³²P in Elliott's model with spin–orbit coupling and pairing: Casimir bounds

³²P is modelled as seven protons and nine neutrons in the sd shell, a finite basis of six oscillator orbitals, outside ¹⁶O. In MeV,
H = −0.02 Q·Q − 2 Σl·s − 0.4 P,
where Q = Σ √(16π/5) r²Y₂ is Elliott's quadrupole operator within the shell (oscillator length 1), Σl·s is the spin–orbit coupling, and P is isovector pairing, which has the eigenvalue 6 on one fully coherent L = S = 0 pair. Bound the ground-state energy E.

Bounds are rounded outwards (lower ones down, upper ones up). Gaps come from the printed numbers.

E is at least the sum of the terms' separate minima, which group theory bounds. Q·Q = 4C − 3L(L + 1) ≤ 4C, with the SU(3) Casimir C = λ² + μ² + λμ + 3λ + 3μ. The orbital symmetry is a Young diagram of 16 boxes, with at most four columns (for the four spin–isospin states), the first two holding at least 9. Its greatest C comes from giving its rows to orbitals (n_z, n_x, n_y) in an extreme order, with λ = Σ(n_z − n_x) and μ = Σ(n_x − n_y). For [4 4 4 3 1],
4·(2,0,0) + 4·(1,1,0) + 4·(0,2,0) + 3·(1,0,1) + (0,1,1) = (15, 13, 4), so (λ, μ) = (2, 9) and C = 136.
Another order gives 4·(2,0,0) + 4·(1,1,0) + 4·(1,0,1) + 3·(0,2,0) + (0,1,1) = (16, 11, 5), so (λ, μ) = (5, 6) and C = 124.
The best eight of the twelve diagrams are:
diagram | quanta | (λ, μ) | C | −0.08 C
[4 4 4 3 1] | (15, 13, 4) | (2, 9) | 136 | −10.88
[4 4 4 2 2] | 4·(2,0,0) + 4·(1,1,0) + 4·(0,2,0) + 2·(1,0,1) + 2·(0,1,1) = (14, 14, 4) | (0, 10) | 130 | −10.4
[4 4 3 3 2] | 4·(2,0,0) + 4·(1,1,0) + 3·(1,0,1) + 3·(0,2,0) + 2·(0,1,1) = (15, 12, 5) | (3, 7) | 109 | −8.72
[4 4 4 2 1 1] | 4·(2,0,0) + 4·(1,1,0) + 4·(0,2,0) + 2·(1,0,1) + (0,1,1) + (0,0,2) = (14, 13, 5) | (1, 8) | 100 | −8
[4 4 3 3 1 1] | 4·(2,0,0) + 4·(1,1,0) + 3·(1,0,1) + 3·(0,2,0) + (0,1,1) + (0,0,2) = (15, 11, 6) | (4, 5) | 88 | −7.04
[4 4 3 2 2 1] | 4·(2,0,0) + 4·(1,1,0) + 3·(0,2,0) + 2·(1,0,1) + 2·(0,1,1) + (0,0,2) = (14, 12, 6) | (2, 6) | 76 | −6.08
[4 3 3 3 3] | 4·(2,0,0) + 3·(1,1,0) + 3·(1,0,1) + 3·(0,2,0) + 3·(0,1,1) = (14, 12, 6) | (2, 6) | 76 | −6.08
[4 3 3 3 2 1] | 4·(2,0,0) + 3·(1,1,0) + 3·(1,0,1) + 3·(0,2,0) + 2·(0,1,1) + (0,0,2) = (14, 11, 7) | (3, 4) | 58 | −4.64

Next, l·s is 1 in d5/2, 0 in s1/2 and −3/2 in d3/2. Filling in that order with protons and with neutrons, Σl·s ≤ [6·1 + 1·0] + [6·1 + 2·0 + 1·(−3/2)] = 21/2. The SO(5) quasi-spin Casimir gives P = (16 − v)(14 − v)/8 + [t(t + 1) − T(T + 1)]/2, when v nucleons of isospin t are unpaired. For T ≥ 1, its greatest values are 25 at (v, t, T) = (0, 0, 2), 21 at (2, 1, 1), 20 at (2, 0, 1), 19 at (2, 1, 2) and 18 at (0, 0, 4). Together, E ≥ −10.88 − 2·(21/2) − 0.4·25 = −41.88 MeV.

The density-matrix conditions DQG (⟨O†O⟩ ≥ 0 for O quadratic in the nucleon operators) and T1, T2 (⟨O†O + OO†⟩ ≥ 0 for cubic O), averaged over isospin with ⟨T²⟩ ≥ 2, treat the terms together. The caps Q·Q ≤ 544, Σl·s ≤ 21/2 and P ≤ 25 can be added to them. Gaps to the best upper bound are shares of the quadrupole energy's cap, 10.88 MeV, and the relaxations' means are uncertified.
method | bound | gap | ⟨Q·Q⟩ | ⟨Σl·s⟩ | ⟨P⟩ | time
separate minima | ≥ −41.88 | 126% | – | – | – | –
DQG | ≥ −31.91 | 34% | 315.03 | 8.82 | 19.90 | 80 ms
DQG, caps | ≥ −31.91 | 34% | 315.03 | 8.82 | 19.90 | 80 ms
DQG, T1, T2 | ≥ −31.05 | 26% | 227.46 | 9.73 | 17.61 | 0.8 s
DQG, T1, T2, caps | ≥ −31.05 | 26% | 227.46 | 9.73 | 17.61 | 0.8 s
Hartree–Fock | ≤ −27.31 | – | 110.06 | 10.46 | 10.49 | 0.2 s
diagonalization | ≤ −28.21 | – | 167.29 | 9.88 | 12.80 | 4 s

With T1 and T2, the caps add nothing to these digits. In the best trial state, the terms fall short of their caps by 0.02·(544 − 167.29) ≈ 7.53 MeV (Q·Q), 2·(10.5 − 9.88) ≈ 1.24 MeV (Σl·s) and 0.4·(25 − 12.80) ≈ 4.88 MeV (P). In all, −31.05 ≤ E ≤ −28.21 MeV, with the lower bound from the row for DQG, T1 and T2, whose own certificate isn't printed.